Saturation field of competing exchange on a modulated checkerboard lattice, J = (0.8, 0.5, −2, 1)

Spins 1/2 sit on an infinite checkerboard lattice with a periodic pattern of couplings. Its 2D cell has four sites (A, B1, B2, C), and B1(1,0) is B1 shifted by (1,0) cells. Each cell's twelve bonds form four symmetry classes:
class 1, J₁ = 0.8: A–B1, A–B1(1,0), A–B2, A–B2(0,1) (making a connected net)
class 2, J₂ = 0.5: B1–B2, B1–B2(−1,1) (making chains)
class 3, J₃ = −2: B1–C, B1–C(0,1), B2–C, B2–C(1,0) (making a connected net)
class 4, J₄ = 1: A–C, A–C(1,1) (making chains)
H = Σ J Sᵢ·Sⱼ − h Σ Sᶻᵢ counts each bond once, with ħ = 1. Bound h*, the least h at which the fully polarized state is a ground state.

Bounds are rounded outwards (lower ones down, upper ones up). Gaps come from the printed bounds.

Let p₁, p₂, p₃, p₄ average the singlet projector Π = 1/4 − S·S by class, and n average ν = 1/2 − Sᶻ. A cell's energy exceeds the polarized state's by −3.2 p₁ − p₂ + 8p₃ − 2p₄ + 4hn. Since 0 ≤ Πᵢⱼ ≤ νᵢ + νⱼ, and the antiferromagnetic couplings sum to 5.2 at A, 2.6 at B1 and 2 at C, h* ≤ 5.2.

Give a magnon, or one flipped spin, the amplitudes u = 3, −1, −1, −1 on A, B1, B2, C in every cell. A bond's Π is then (Δu)²/2, and by class Σ(Δu)² is 4 × 4² = 64, 0, 0 and 2 × 4² = 32. So h* ≥ (0.8 × 64 + 32)/(2 × 12) = 52/15 > 3.466.

This optimized state lies below the polarized one for h under its entry, by interval arithmetic.
state | h* ≥
one magnon, with Bloch phases (0°, 0°) per cell | 3.470
A search for compact bound states of two, three or four magnons found none that beats one magnon.

Spread the coefficients of −3.2 p₁ − p₂ + 8p₃ − 2p₄ + 4hn over a cluster to make an operator W, perhaps with added terms whose weights cancel over equivalent places. If W ≥ 0, then summing its symmetry copies shows that no state lies below the polarized one, so h* ≤ h. Here is one of 12 clusters tried with tuned weights, the best trade-off of bound and simplicity in its size range:
I, a triangle with three of its ten neighbours: A, B1, B2, C(1,1), C(1,0), C(0,1)
The table has the best h at which a search by Newton's method certified each, to 0.001, with the number of free weights in brackets.
cluster | sites | equal weights | tuned weights | added pair terms | added three-site terms | gap relative to 3.470 | seconds
I | 6 | 4.669 | 3.471 (1) | none free | none free | 0.029% | 0.7

At h = 3.48, number the sites of I from 1 to 6 and share out these weights evenly:
Π, class 1, total −3.2: −3.2 over 1–2, 1–3
Π, class 2, total −1: −1 over 2–3
Π, class 3, total 8: 8 over 2–6, 3–5
Π, class 4, total −2: −2 over 1–4
ν, A sites, total 3.48: 3.48 over 1
ν, B sites, total 6.96: 6.96 over 2, 3
ν, C sites, total 3.48: 3.8 over 4; −0.32 over 5, 6
With 1 to 6 flipped spins, W's lowest levels are 0.0077, 0.84, 1.8, 4.2, 7.0, 14. Interval Cholesky factorization proves W ≥ 0.0076 outside the polarized state, where it vanishes, so h* ≤ 3.48. The table's 3.471 comes from a separate certificate at that h, with the weights tuned to seven decimals.

The best upper bound is the table's entry for I with tuned weights, whose certificate isn't printed. So 3.470 ≤ h* ≤ 3.471. The two sides are only 0.001 apart.